Which of these steps are valid? Checking proposed lower bounds for the ⁵P energy of Mn²¹⁺

In Mn²¹⁺, N = 4 electrons move around a fixed nucleus of charge Z = 25. In atomic units their nonrelativistic Hamiltonian is H = Σ h_i + Σ 1/r_ij, with h = −½∇² − Z/r and the second sum over the 6 pairs. We bound E, the lowest energy with total spin S = 2, orbital angular momentum L = 1 and even parity, in the continuum and not just in a basis set. H conserves those and the z components of S and L, so we fix them all. States and levels of H always mean those of this sector. Working is shown rounded, but the final bounds have been verified in interval arithmetic from the exact integrals. Bounds on E are rounded outwards, and other bounds may be too. Some working uses unrounded values, so its last digits may not match, and a number printed as zero may only be small.

Shells and pairs
The levels of h are −Z²/2n², which is −312.5 for the K shell (1s) and −78.125 for the L shell (2s and 2p). Call everything orthogonal to them external, or X. There h ≥ −Z²/18 = −34.72. All the spins are parallel, so the K shell holds at most one electron. The lowest occupation of the shells is KL³, with a one-electron energy of −(7/8)Z² = −546.875. Its only ⁵P term comes from the configuration 1s 2s 2p². Call it Φ. Here are the hydrogenic pair states, with the mean number of pairs that Φ has in each.
pair | number | ⟨r₁₂⟩ | ⟨1/r₁₂⟩
1s2s ³S | 1 | 0.2505 | 4.698
1s2p ³P° | 2 | 0.2153 | 5.643
2s2p ³P° | 2 | 0.3563 | 3.320
2p² ³P | 1 | 0.2888 | 4.102

The upper bound
Summed over the pairs, the repulsion is 4.698 + 2·5.643 + 2·3.320 + 4.102 = 26.73, so the hydrogenic state has the energy −520.15. With Z − q in place of Z in its orbitals, it has −(7/8)(Z² − q²) + 1.069(Z − q). That is least at q = 0.611, and gives E ≤ −520.47. Hydrogenic orbitals with the separate charges 25 for 1s, 24.3 for 2s and 23.6 for 2p, made orthogonal in order of n, give E ≤ −520.73.

A valid lower bound to start from
Bazley's inequality says that 1/r₁₂ ≥ Π(Π r₁₂ Π)⁻¹Π for any projector Π on pair states. For each pair we may choose Π according to where the other electrons are, since that commutes with everything that acts on the pair. Take Π to project on the KL or LL pair states, whichever makes the number of K electrons 1, and Π = 0 if neither does. The resulting Hamiltonian conserves the occupation of the shells. With one K electron, each pair within the K and L shells keeps a repulsion of 1/⟨r₁₂⟩. All other pairs keep nothing.

Φ keeps a repulsion of 3.993 + 2·4.646 + 2·2.807 + 3.463 = 22.36, which gives an energy of −524.51. Each other occupation that occurs in the sector has a floor under its energy.
occupation | one-electron energy ≥ | lowest term | repulsion kept | floor
KL²X | −503.47 | 1s 2s 2p ⁴P° | 11.45 | −492.03
KLX² | −460.07 | 1s 2s ³S | 3.99 | −456.08
Of the remaining occupations that symmetry doesn't rule out, KX³ has the lowest floor, −416.67.
So −524.52 ≤ E ≤ −520.73. Here, as exercises, are some proposals for other steps that a proof might take. We set them knowing the answers, and any of them may be wrong on purpose. An operator inequality has to hold in every state, so one test function can refute it, but only an argument can confirm it.

Proposal 1
Use the screened 2p orbitals of charge 23.6, with projector p, in place of the hydrogenic ones. For l = 1, bound the one-electron operator by h ≥ −78.125p − 56(1 − p).
Check: In the screened orbital itself ⟨h⟩ = −77.880, so no harm shows there. But h couples it to other orbitals. Its squared overlap with the true 2p is [4·23.6·25/48.6²]⁵ = 0.99586. In the true orbital the left side is −78.125, and the right side is −78.125·0.99586 − 56·0.00414 = −78.033. So the step is false. To find a valid coefficient, note that h + 56 has one negative level with l = 1, and that the next level of h is −34.72. So the mean of its inverse in the screened orbital is at most G = −0.99586/22.12 + 0.00414/21.28 = −0.04482. Since that is negative, h + 56 ≥ p/G. Any coefficient of p up to −56 + 1/G = −78.314 is therefore valid.

Proposal 2
For the pair state ψ = 1s2s ³S, use 1/r₁₂ ≥ w|ψ⟩⟨ψ| with w = 1/(⟨r₁⟩ + ⟨r₂⟩), from the orbitals' mean radii.
Check: Here w = 1/(0.06000 + 0.2400) = 3.33. The sharpest test is the function f = r₁₂ψ, for which the left side is ⟨f|1/r₁₂|f⟩ = ⟨r₁₂⟩ = 0.250 and the right side is w⟨r₁₂⟩² = 0.209. So the step is valid, and follows from Bazley's inequality, which keeps 1/0.2505 = 3.99.

Proposal 3
Sharpen Bazley's inequality for the KL and LL pairs of Φ, by letting a pair that leaves its shells attract with strength κ = 7.6. Those pairs now lose Δ = 4.37 of their repulsion, and the parts of ψ/r₁₂ that leave their shells have a total squared norm of σ² = 32.6. The Schur complement cuts the loss to 1/(1/Δ + κ/σ²) = 2.17. Since −492.03 − κ is still high enough, E ≥ −522.32.
Check: The inequality for each pair is right. But a state pays κ once for every pair whose removal leaves the same shells as removing one of those pairs from KL³. The lowest floor after paying is that of KL²X, which has three such pairs, and falls to −492.03 − 3·7.6 = −514.83. That is still above the claim, so the result is valid, though its reason was incomplete.

Proposal 4
Use Temple's inequality, E ≥ μ − σ²/(β − μ), where μ and σ² are the mean and variance of H in Φ. For the second level β, take the one-electron energy of KL²X.
Check: Here μ = −520.15 and σ² = 54.8. With β = −503.47, the formula gives −523.44. The inequality needs β to be above μ, and no higher than the true second level. The second condition holds, since the repulsion is positive. So does the first, and the step is valid. A better β is available. What we have proved is that H is at least −492.03 on the sector's states orthogonal to Φ, so by the min-max principle its second level is at least that. With that β, Temple's inequality gives E ≥ −522.10.

Proposal 5
Remove the angles, with 1/r₁₂ ≥ 0.45/max(r₁, r₂).
Check: The mean of 1/r₁₂ over directions is 1/max(r₁, r₂), which has the sum 29.5 in Φ. But the inequality has to hold in every direction. With the electrons on opposite sides at the same radius r, it needs 1/2r ≥ 0.45/r. That is the worst case, since r₁₂ ≤ r₁ + r₂ ≤ 2 max(r₁, r₂). So the step is valid, but it keeps only 0.45·29.5 = 13.3 in Φ.

Proposal 6
Keep part of the repulsion in all the other pair states too. With ψ = 2s2p ³P°, V = 1/r₁₂ and Q = 1 − |ψ⟩⟨ψ|, use V ≥ 2.17|ψ⟩⟨ψ| + 0.5QVQ.
Check: Bazley's loss Δ = 3.320 − 1/0.3563 = 0.513 is a Schur complement: it is what the coupling QVψ costs when all of QVQ is there to resist it. With only 0.5 of QVQ left, the cost is Δ/0.5 = 1.03, and it is reached by f = [1 + c(r₁₂ − ⟨r₁₂⟩)]ψ with c = 1/(0.5⟨r₁₂⟩) = 5.61. So ψ can keep up to 2.294, and the step is valid.